The mixture A₂B in a two-dimensional trap, with Coulomb forces

Two bosons A of mass 4 and one particle B of mass 1 move in ℝ², each with p²/2m + ½mx² (ħ = ω = 1). A pair at distance r has V = 0.5/r for AA and V = 0.5/r for AB. E is the ground-state energy.

Bounds, including those on the pairs' levels, are rounded outwards (lower ones down, upper ones up). The gap and its percentage come from the printed numbers.

The total mass is 8 + 1 = 9. Post's identity makes H − 1 a sum of pair terms ½wp² + ½kr² + V, with k = mm′/9 and w = (m + m′)²/(9mm′). Bazley's projection certifies their levels.
pair | number | k | w | √(wk) | first order | level ≥
AA | 1 | 16/9 | 4/9 | 0.8889 | 0.8889 + 1.2533 | 1.8657
AB | 2 | 4/9 | 25/36 | 0.5556 | 0.5556 + 0.7927 | 1.1719
So E ≥ 1 + 1.8657 + 2 × 1.1719 = 5.2095.

The internal kinetic energy of A₂ can be reshared, since any normalized mix of pᵢ − P/N, pⱼ − P′/N′ and two species' relative momentum is conjugate to r, with P and P′ their total momenta. A share s from N bosons of total mass M gives like pairs w = 4s/M, and n unlike pairs √w = Σ√(s(N − 1)²/Mn) + √((M + M′)²/9MM′n). A gives 0.89 (was 8/9) to AA and 0.11 (was 1/9) to AB (0.30 s to optimize).
pair | w, rounded down | √(wk) | first order | level ≥
AA | 0.89 × 1/2 ≥ 0.44500 | 0.8894 | 0.8894 + 1.2529 | 1.8661
AB | [√(0.11 × 1/16) + √(9/16)]² ≥ 0.69374 | 0.5553 | 0.5553 + 0.7929 | 1.1717
Now E ≥ 1 + 1.8661 + 2 × 1.1717 = 5.2095.

From above take exp(−½Σar²), with a = 1.1 for AA and 0.26 for AB. A pair has ⟨r²⟩ = R and ⟨1/r⟩ = √(π/R), where R is its resistance in a network of conductances a. Modes within A have stiffness 2 × 1.1 + 1 × 0.26 = 2.46. Energies are rounded up.
pair | R | (1/2)a(1/m + 1/m′) | (1/2)kR | ⟨V⟩ | all such pairs
AA | 2/2.46 ≈ 0.8130 | 0.2750 | 0.7227 | 0.9829 | 1.9806
AB | (1/2)/2.46 + 1/0.5200 ≈ 2.1263 | 0.1625 | 0.4726 | 0.6078 | 2.4858
With the centre of mass, E ≤ 5.4664.

So 5.2095 ≤ E ≤ 5.4664. The gap 0.2569 is 12% of the trial state's Σ|⟨V⟩| = 2.20, and resharing gained nothing. Gaussians of the unrounded widths overshoot the reshared levels by totals of 0.1132 for AA and 0.1436 for AB, leaving 0.0001 for the trial state's extra kinetic energy and rounding.

Scaling every V gives:
V for AB | A's share to AB | Post | reshared | upper
0.1/r | 0.11 | 3.533 | 3.533 | 3.550
2/r | 0.11 | 9.217 | 9.217 | 10.852